Closed-form bounds for an open chain of 14 sites in the Hubbard model

The 14 sites have one orbital each, and the 13 bonds are 1–2–…–14. The Hamiltonian is H = −t Σ hᵢⱼ + U Σ nᵢ↑nᵢ↓, where hᵢⱼ = Σσ (c†ᵢσ cⱼσ + h.c.) hops along a bond. Here t = 1 and U = 6, so energies are in units of t.

We bracket E₀, the lowest energy of this finite lattice model with 14 electrons, from the bond graph and its spectrum. Working figures are rounded, while bounds come from interval arithmetic.

Bounds are rounded outwards (lower ones down, upper ones up), and working figures to the nearest. Gaps and percentages come from the printed bounds, and a percentage after “at least” is rounded down.

The graph is bipartite, with the seven sites 1, 3, 5, 7, 9, 11 and 13 on one sublattice and seven on the other, so by Lieb's theorem the ground state has spin 0. Its adjacency matrix A has no zero eigenvalues, and the eigenvalues are ±x, where y = x² solves y⁷ − 13y⁶ + 66y⁵ − 165y⁴ + 210y³ − 126y² + 28y − 1 = 0. So x = 1.9563, 1.8271, 1.6180, 1.3383, 1, 0.6180 and 0.2091. Dropping the repulsion gives E₀ ≥ −2Σx ≥ −17.134.

At half filling the repulsion equals 3Σ(nᵢ − 1)². Give each site all of its repulsion and half of each hop. Its d neighbours act as one orbital with hopping √d/2, so that star's lowest energy is 1.5 − √(2.25 + d). With two of degree 1 and 12 of degree 2, E₀ ≥ −2×0.3028 − 12×0.5616 = −7.3448.

Langer and Mattis's bound splits H − 21 by spin, into two copies of Tσ + 1.5Σsᵢ(nᵢσ − ½), where Tσ is one spin's hopping and sᵢ = 2nᵢ,−σ − 1 = ±1 is conserved. With s the diagonal matrix of those signs, each is at least −½tr√(A² + 2.25 − 1.5(As + sA)). Changing sign on one sublattice reverses only the last term, so by concavity it can be dropped:
E₀ ≥ 21 − tr√(A² + 2.25) ≈ 21 − 2(2.4652 + 2.3640 + 2.2063 + 2.0102 + 1.8028 + 1.6223 + 1.5145) = −6.9706, and the certified bound is E₀ ≥ −6.971.

Counting closed walks avoids the eigenvalues. From tr A² = 26, Jensen's inequality gives E₀ ≥ 21 − 14√(13/7 + 2.25) ≥ −7.373. The graph has 13 bonds, 12 two-bond paths and 11 three-bond paths, so tr A⁴ = 2×13 + 4×12 = 74 and tr A⁶ = 2×13 + 12×12 + 6×11 = 236. The Gauss rule with these moments of y = x² has nodes at the roots of 6y² − 23y + 11, 0.560 and 3.273, with weights 7.307 and 6.693. It can only overestimate √(y + 2.25), whose fourth derivative is negative, so E₀ ≥ −6.979, which recovers 98% of the 0.402 that Jensen lost.

For upper bounds, let the two spins fill the negative levels of −A with opposite staggered potentials ±Δ. At Δ = 2.7, with ω = √(x² + Δ²), each eigenvalue ±x contributes −x²/ω to the hopping energy and Δ/ω to the total staggered moment.

x | eigenvalues | ω | x²/ω | Δ/ω
1.9563 | 2 | 3.3342 | 1.1478 | 0.8098
1.8271 | 2 | 3.2601 | 1.0240 | 0.8282
1.6180 | 2 | 3.1477 | 0.8317 | 0.8578
1.3383 | 2 | 3.0135 | 0.5943 | 0.8960
1.0000 | 2 | 2.8792 | 0.3473 | 0.9378
0.6180 | 2 | 2.7698 | 0.1379 | 0.9748
0.2091 | 2 | 2.7081 | 0.0161 | 0.9970

The hopping energy is −8.1982, and the moment per site is m = 0.90020. Each site's double occupancy is (1 − mᵢ²)/4, and uneven moments only lower the total, so this spin-density wave's repulsion is at most 21(1 − m²) ≈ 3.9824, and E₀ ≤ −4.215. A self-consistent unrestricted determinant reaches −4.221, with |n↑ − n↓| = 0.94 (1, 14) and 0.89 (2, 3, 4, 5, 6, 7, 8, 9, 10, 11, 12, 13) on the sites in brackets.

A product of singlets puts the two-electron ground state on 1–2, 3–4, 5–6, 7–8, 9–10, 11–12 and 13–14 (3 − √13 = −0.60555 each). The other six bonds average to zero, so E₀ ≤ −4.238.

With the product of singlets, −6.971 ≤ E₀ ≤ −4.238, a gap of 64% of that state's binding energy from separate sites. A matrix-product state of bond dimension 200 reaches −5.620, so at least 50% of that gap is on the upper side. Redoing the closed-form constructions at other U, with Δ retuned (to 0, the free determinant, for U ≤ 1), gives:

U | E₀ ≥ | ≤ spin-density wave | ≤ product of singlets | gap to the best of these
0.5 | −15.531 | −15.383 | −12.358 | 0.96%
1 | −14.177 | −13.633 | −10.930 | 4.0%
2 | −11.982 | −10.270 | −8.652 | 17%
4 | −8.929 | −6.107 | −5.798 | 46%
8 | −5.652 | −3.199 | −3.304 | 71%
16 | −3.119 | −1.618 | −1.723 | 81%